Bounds on the barrier to linearity of H₂AlSH

H₂AlSH has a symmetric H₂Al–S unit in the yz plane, with z pointing from Al to S, and H′ turned about z by τ from the +y side. The geometries, and the symmetries whose lowest states are wanted, are (each labelled in its own group):
∠AlSH′ | Al–H | Al–S | S–H′ | ∠HAlS | τ | state | configuration
95° | 1.58 Å | 2.20 Å | 1.35 Å | 118° | 0° | ¹A′ in Cs | 11a′² 12a′² 13a′² 3a″²
160° | 1.57 Å | 2.14 Å | 1.34 Å | 117° | 0° | ¹A′ in Cs | 11a′² 12a′² 3a″² 13a′²
180° | 1.57 Å | 2.13 Å | 1.33 Å | 117° | 0° | ¹A₁ in C₂v | 9a₁² 3b₂² 3b₁² 4b₂²

At each geometry Ĥ is the Coulomb Hamiltonian of 8 electrons (24 more are frozen) in 9 orbitals: the highest occupied orbitals of restricted Hartree–Fock in cc-pVDZ, and the virtual combinations that complete the STO-3G space by largest overlap. Its rounded integrals define a finite-basis problem, not the continuum one. Bound the energy differences, in mEh, from k Lanczos steps on each Hartree–Fock (HF) determinant. Bounds are rounded outwards. Widths are taken from the printed bounds; other table entries, intermediate steps and diagnostics use unrounded values.

As exceptions, Ritz differences, bounds on differences and percentages based on them come from bounds that are already rounded. The percentage after “at least” is rounded down.

Count each spectrum from its own HF energy (−641.228 Eh at 95°), so that the first Lanczos element is a₁ = 0. Later diagonal elements are a_k, and off-diagonal ones b_k. β is the second level rounded down, proved by an untimed Cholesky factorization of the whole matrix with its lowest state lifted. Percentages are the largest uncertified weights of excitations.
∠AlSH′ | HF energy | states | second level | β | largest part of b₁² | b₁ | a₂ | b₂
95° | 0 | 2744 | 89% 3a″ → 4a″ | 297 | 14% 11a′² → 15a′² | 182.88 | 1261.00 | 361.74
160° | 45.63663 | 2744 | 88% 13a′ → 14a′ | 267 | 12% 11a′ 12a′ → 15a′ 16a′ | 169.28 | 1230.94 | 376.18
180° | 53.69041 | 1408 | 90% 3b₁ → 4b₁ | 304 | 19% 9a₁ 3b₂ → 11a₁ 5b₂ | 167.91 | 1225.99 | 377.66

The lowest Ritz value U is an upper bound, and Temple's U − σ²/(β − U) a lower one. Lehmann's, the best from the same moments, is the lowest level after adding the diagonal element that makes β an eigenvalue. Take k = 2. At 95°, U = 1261.00/2 − √(1261.00²/4 + 182.88²) ≈ −25.99, with the residual σ = 361.74×25.99/√(182.88² + 25.99²) = 50.90, so Temple gives −25.99 − 50.90²/322.99 ≈ −34.1. Lehmann's extra element is 297 + 361.74²/(1261.00 − 297 + 182.88²/297) = 418.5, which gives −33.3. At 180°, U = 1225.99/2 − √(1225.99²/4 + 167.91²) ≈ −22.58, with the residual σ = 377.66×22.58/√(167.91² + 22.58²) = 50.33, so Temple gives −22.58 − 50.33²/326.58 ≈ −30.4. Lehmann's extra element is 304 + 377.66²/(1225.99 − 304 + 167.91²/304) = 444.6, which gives −29.6.

To enclose the difference between 180° and 95° (uncertified, 57.06), start from that of the HF energies, add a bound on the first one's correlation energy, and subtract the opposite bound on the second's. The correlation energies shown use Lehmann's bound:
k | ms | correlation, 95° | correlation, 180° | Ritz difference (no bound) | Temple | Lehmann | width/difference
1 | 8 | [−112.7, 0] | [−92.8, 0] | 53.7 | [−39.2, 166.4] | [−39.2, 166.4] | 3.6
2 | 16 | [−33.3, −25.9] | [−29.6, −22.5] | 57.1 | [49.1, 65.3] | [49.9, 64.5] | 0.26
3 | 24 | [−28.8, −27.3] | [−25.3, −24.0] | 56.99 | [55.2, 58.9] | [55.6, 58.5] | 0.051
4 | 33 | [−28.11, −27.68] | [−24.73, −24.32] | 57.05 | [56.35, 57.79] | [56.64, 57.49] | 0.015
6 | 50 | [−27.911, −27.834] | [−24.542, −24.475] | 57.05 | [56.876, 57.268] | [56.982, 57.127] | 0.0025

Against the uncertified −27.886 and −24.517, the printed upper bounds at k = 4 are off by 0.206 and 0.197, which cancel to 0.009 in their difference. In the enclosure they add, along with Lehmann's 0.224 and 0.213, to 0.84 before its own rounding. The first row to prove that 180° lies above 95° is k = 2. Correlation within this space raises the difference by at least 6.1%.

∠AlSH′ | largest weights (uncertified) | correlation, k = 6 | above 95° | kJ/mol | CCSD(T), kJ/mol
95° | 98% RHF | [−27.911, −27.834] | 0 | 0 | 0
160° | 98% RHF | [−24.819, −24.739] | [48.651, 48.809] | [127.73, 128.15] | 115.3
180° | 98% RHF | [−24.542, −24.475] | [56.982, 57.127] | [149.60, 149.99] | 134.7

No other symmetry of the same spin in this space falls below these bounds. So in this model any path from 95° through the 180° geometry climbs at least 149.60 kJ/mol; other paths are not bounded. The last column, uncertified, correlates the valence electrons in all of cc-pVDZ. It puts 180° 10% below the middle of its interval, an effect of the small space that the bounds do not cover.